Inner projections for two electrons on a 4-sphere

Two electrons on the surface of a 4-sphere in ℝ⁵ have H = −½(∇₁² + ∇₂²) + V, with V = 3/r along the chord r, for unit radius. For a radius of 3 bohr the energy is E/9 hartree. E is the lowest level of symmetry ¹Fᵉ, whose states are functions of r times (ζ₁z₂ − ζ₂z₁)(ζ₁² − ζ₂²), with ζ = x + iy.

Bounds are rounded outwards (lower ones down, upper ones up). Gaps come from the printed numbers.

Write the state as f(r) times the free state with orbital momenta 1 and 3. On f, H = 11 + K + V, and means ⟨…⟩ have the weight r⁷(4 − r²)³ on [0, 2]. Here Krᵏ = ¼k(k + 14) rᵏ − k(k + 6) rᵏ⁻², so Kr = −7/r + (15/4)r and Kr² = −16 + 8r². Its levels are 0, 8, 18, … ⟨Krᵏ⟩ = 0 and ⟨r⟩ = 1792/1287 give ⟨r⁻¹⟩ = 320/429, ⟨r²⟩ = 2, ⟨r³⟩ = 7168/2431, ⟨r⁴⟩ = 40/9 and ⟨r⁵⟩ = 28672/4199.

Schwarz's inequality gives V ≥ |g⟩⟨g|/⟨g²/V⟩ for any g. Choosing g = (K − ε)f makes this weaker repulsion solvable: it lifts as many of K's levels above ε as the quadratic form G = ⟨fg⟩ + ⟨g²/V⟩ has negative directions. Try f = 1 + (3/7)r, with Kf = −3/r + (45/28)r and 1/V = r/3:
⟨f²⟩ = ⟨1 + (6/7)r + (9/49)r²⟩ = 1 + 512/429 + 18/49 = 53831/21021
⟨f Kf⟩ = ⟨−3/r − 9/7 + (45/28)r + (135/196)r²⟩ = −320/143 − 9/7 + 320/143 + 135/98 = 9/98
⟨rf²⟩ = ⟨r + (6/7)r² + (9/49)r³⟩ = 1792/1287 + 12/7 + 9216/17017 = 6140/1683
⟨rf Kf⟩ = ⟨−3 − (9/7)r + (45/28)r² + (135/196)r³⟩ = −3 − 256/143 + 45/14 + 34560/17017 = 15485/34034
⟨r(Kf)²⟩ = ⟨9/r − (135/14)r + (2025/784)r³⟩ = 960/143 − 1920/143 + 129600/17017 = 15360/17017.
So G ≈ 0.392712 − 2.86414ε + 1.21608ε², negative from 0.146 to 2.209. Hence E − 11 ≥ 2.209. This f has the exact cusp, so (K + V)f = 9/7 + (45/28)r, with mean 2.21346 and variance 0.0104. Temple's bound with the free level 8 is 2.211.

At ε = 2.212, one level must be lifted:
f = 1 + 0.39r − 0.024r²
g = −2.73/r − 1.828 + 0.59982r − 0.138912r²
⟨fg⟩ ≈ ⟨−2.73/r − 2.8927 − 0.04758r + 0.1388898r² − 0.06857136r³ + 0.003333888r⁴⟩ ≈ −4.904905
⟨g²/V⟩ ≈ ⟨2.4843/r + 3.32696 + 0.02218893r − 0.4781608r² + 0.2892154r³ − 0.05554813r⁴ + 0.006432181r⁵⟩ ≈ 4.904440.
G ≈ −0.000465 < 0, so E − 11 ≥ 2.212. Bazley's projection on 1, 2, 4, 8 and 16 of K's eigenfunctions gives 2.154, 2.2055, 2.21177, 2.212195 and 2.21221056.

Building f from the first n of 1, r, r², …, with Rayleigh–Ritz in the same, encloses E − 11. Gaps are relative to V's shift of this level, about 2.21.
n | lower | upper | gap | time
2 | 2.21201 | 2.21225 | 0.011% | 8 ms
3 | 2.2122085 | 2.2122112 | 0.00012% | 7 ms
4 | 2.212210850 | 2.212210897 | 2.1×10⁻⁶% | 10 ms
So 13.212210850 ≤ E ≤ 13.212210897.